Order of two Bloch levels at Γ in a body-centred cubic lattice with space group I4₁32

A particle in the infinite continuum has H = −∇² + V, with

V = C₁ − 0.8 C₂
C₁ = sin(x + y) + sin(x − y) + cyclic
C₂ = cos(2x + 2y) + cos(2x − 2y) + cyclic

Lengths are in units of a/2π and energies of (2πħ/a)²/2m, for a cube of side a. Reciprocal vectors G = (h, j, l) have integer entries with h + j + l even, and |G|² = h² + j² + l².

At Bloch vector k = (0, 0, 0), sector A is even under (x, y, z) → (−x, −y + π, z), and odd under (z + π/2, −y + π/2, x + 3π/2). Sector B is odd under (−x, −y + π, z) and (−x + π/2, −z + π/2, −y + π/2). Bound their lowest levels, E_A and E_B, and Δ = E_B − E_A. “+ cyclic” adds the two images, under x → y → z → x, of all the terms before it in its sum.

Bounds are rounded outwards (lower ones down, upper ones up), and each term in a sum's upper bound is rounded up. Percentages and bounds on Δ come from the printed numbers.

Term by term V ≥ −(1×6 + 0.8×6) = −10.8, and subdividing the cell proves V ≥ v = −5.27.

Sector A has symmetrized waves of kinetic energy 2, 4, 4, …, of which ten are needed.

function | kinetic energy t | mean square
f₁ = sin x cos y − sin y cos z | 2 | 1/2
f₂ = cos 2x + cos 2z | 4 | 1
f₃ = cos 2y | 4 | 1/2
f₄ = sin 2x cos y sin z − cos x sin y sin 2z | 6 | 1/4
f₅ = cos 2x cos 2y − cos 2y cos 2z | 8 | 1/2
f₆ = sin 3x cos y + sin y cos 3z | 10 | 1/2
f₇ = sin x cos 3y + sin 3y cos z | 10 | 1/2
f₈ = sin 3x cos y cos 2z − cos 2x sin y cos 3z | 14 | 1/4
f₉ = cos 2x sin 3y cos z − sin x cos 3y cos 2z | 14 | 1/4
f₁₀ = sin 3x cos 3y − sin 3y cos 3z | 18 | 1/2

C₁f₁ = −(1/2) f₂ + f₃ + f₄ − (1/2) f₅
C₂f₁ = −(1/2) f₁ + (1/2) f₆ − (1/2) f₇ + f₈ − f₉ + (1/2) f₁₀
Vf₁ = 0.4 f₁ − 0.5 f₂ + f₃ + f₄ − 0.5 f₅ − 0.4 f₆ + 0.4 f₇ − 0.8 f₈ + 0.8 f₉ − 0.4 f₁₀

So f₁ has energy θ = 2 + 0.4 = 2.4, and squared couplings (after normalization) w₂ = 0.5²×2 = 0.5, w₃ = 1² = 1, w₄ = 1²/2 = 0.5, w₅ = 0.5² = 0.25, w₆ = 0.4² = 0.16, w₇ = 0.4² = 0.16, w₈ = 0.8²/2 = 0.32, w₉ = 0.8²/2 = 0.32 and w₁₀ = 0.4² = 0.16. W = V − v is nonnegative with mean 5.67 in f₁, so Cauchy–Schwarz gives W ≥ |Wf₁⟩⟨Wf₁|/⟨f₁, Wf₁⟩ (Aronszajn). This rank-one term lifts the lowest level of −∇² + v from −3.27 to at least E, for any E between that and the next level, −1.27, at which Σ w/(t + v − E) ≤ 5.67²/(E + 3.27) − 5.67. At E = −1.41 the left side is 1.5/0.14 + 0.5/2.14 + 0.25/4.14 + 0.32/6.14 + 0.64/10.14 + 0.16/14.14 ≤ 10.715 + 0.234 + 0.061 + 0.053 + 0.064 + 0.012 = 11.139 and the right is at least 11.614, so E_A ≥ −1.41. V averages 0 in f₃, so f₁ + u f₃ has energy (2.4 + 2 u + 4 u²)/(1 + u²), and u = −0.48 gives E_A ≤ 1.92.

Sector B starts at t = 2, 6, 6, …, of which ten are needed.

function | t | mean square
g₁ = cos x cos y − sin x sin z | 2 | 1/2
g₂ = cos 2x cos y sin z | 6 | 1/8
g₃ = sin x cos 2y sin z + cos x cos y cos 2z | 6 | 1/4
g₄ = cos x sin 2y cos z − sin x sin y sin 2z | 6 | 1/4
g₅ = sin 2x cos 2y + sin 2x cos 2z | 8 | 1/2
g₆ = cos 3x cos y + sin 3x sin z | 10 | 1/2
g₇ = cos x cos 3y + sin x sin 3z | 10 | 1/2
g₈ = sin 3x cos 2y sin z − cos 3x cos y cos 2z | 14 | 1/4
g₉ = cos x cos 3y cos 2z − sin x cos 2y sin 3z | 14 | 1/4
g₁₀ = cos 3x cos 3y − sin 3x sin 3z | 18 | 1/2

C₁g₁ = 2 g₂ + g₄ + (1/2) g₅
C₂g₁ = (1/2) g₁ + 2 g₃ + (1/2) g₆ + (1/2) g₇ − g₈ + g₉ + (1/2) g₁₀
Vg₁ = −0.4 g₁ + 2 g₂ − 1.6 g₃ + g₄ + 0.5 g₅ − 0.4 g₆ − 0.4 g₇ + 0.8 g₈ − 0.8 g₉ − 0.4 g₁₀

Here θ = 2 − 0.4 = 1.6, and w₂ = 2²/4 = 1, w₃ = 1.6²/2 = 1.28, w₄ = 1²/2 = 0.5, w₅ = 0.5² = 0.25, w₆ = 0.4² = 0.16, w₇ = 0.4² = 0.16, w₈ = 0.8²/2 = 0.32, w₉ = 0.8²/2 = 0.32 and w₁₀ = 0.4² = 0.16. Now W has mean 4.87, and E = −0.27 lies between −3.27 and 0.73. The sum is 2.78/1 + 0.25/3 + 0.32/5 + 0.64/9 + 0.16/13 ≤ 2.780 + 0.084 + 0.064 + 0.072 + 0.013 = 3.013, against 4.87²/3 − 4.87 ≥ 3.035, so E_B ≥ −0.27. V averages −0.4 in g₃, so g₁ + u g₃ has energy (1.6 − 1.6 u + 2.8 u²)/(1 + 0.5 u²), and u = 0.37 gives E_B ≤ 1.31.

So far −2.19 ≤ Δ ≤ 2.72, which leaves the order open. Now let P project on a sector's n functions of least kinetic energy, listed above or not. Ritz's upper bound ignores the rest. Schur's lower bound keeps the couplings to them, but lowers V to −5.27 among them. Aronszajn's lowers W = V + 5.27 ≥ 0 to WP(PWP)⁻¹PW, and also bounds the second level, which Temple's inequality needs.

sector | n | Ritz (upper) | Schur | Aronszajn | Temple | (upper − best lower)/splitting | time
A | 1 | 2.40 | −1.68 | −1.41 | no bound | 460% | 4 ms
A | 3 | 1.89 | 0.14 | 0.43 | no bound | 176% | 5 ms
A | 7 | 1.73 | 1.45 | 1.56 | no bound | 21% | 4 ms
A | 17 | 1.664 | 1.638 | 1.639 | −0.885 | 3.0% | 5 ms
A | 40 | 1.64491 | 1.64463 | 1.64464 | 1.59357 | 0.033% | 9 ms
A | 96 | 1.6446728 | 1.6446699 | 1.6446700 | 1.6437878 | 0.00034% | 22 ms
B | 1 | 1.60 | −0.65 | −0.27 | no bound | 226% | 5 ms
B | 4 | 1.05 | 0.55 | 0.64 | −0.03 | 50% | 4 ms
B | 9 | 0.892 | 0.785 | 0.792 | 0.649 | 12% | 5 ms
B | 20 | 0.8244 | 0.8157 | 0.8161 | 0.7852 | 1.0% | 5 ms
B | 44 | 0.81766 | 0.81722 | 0.81723 | 0.81457 | 0.052% | 9 ms
B | 107 | 0.8172842 | 0.8172826 | 0.8172826 | 0.8172643 | 0.00019% | 25 ms

Hence −0.8273902 ≤ Δ ≤ −0.8273858, and B is lower. Among all the levels at this k (uncertified), E_A is shared by bands 8 and 9 and E_B is shared by bands 5 to 7.

First-order perturbation theory gives Δ = −0.8. Second order gives 2.4 − 1.5/2 − 0.5/4 − 0.25/6 − 0.32/8 − 0.64/12 − 0.16/16 ≈ 1.380 for A, which is provably too low, by about 32% of |Δ|. For B it gives 1.6 − 2.78/4 − 0.25/6 − 0.32/8 − 0.64/12 − 0.16/16 ≈ 0.760, which is provably too low, by about 6.9% of |Δ|.

Against E_A ≈ 1.6447, at n = 7 the Ritz value, 1.7215, is 0.0768 too high and the Schur bound, 1.4518, is 0.1929 too low. The omitted part of the state has mean kinetic energy 14 and mean potential −1.5 (uncertified), where the bound assumes −5.27. Giving every omitted function the least of their kinetic energies, 10, makes the Schur bound 1.2108, which multiplies its error by 2.2. Using the floor −10.8 instead makes the Schur bound −1.2866, which multiplies its error by 15.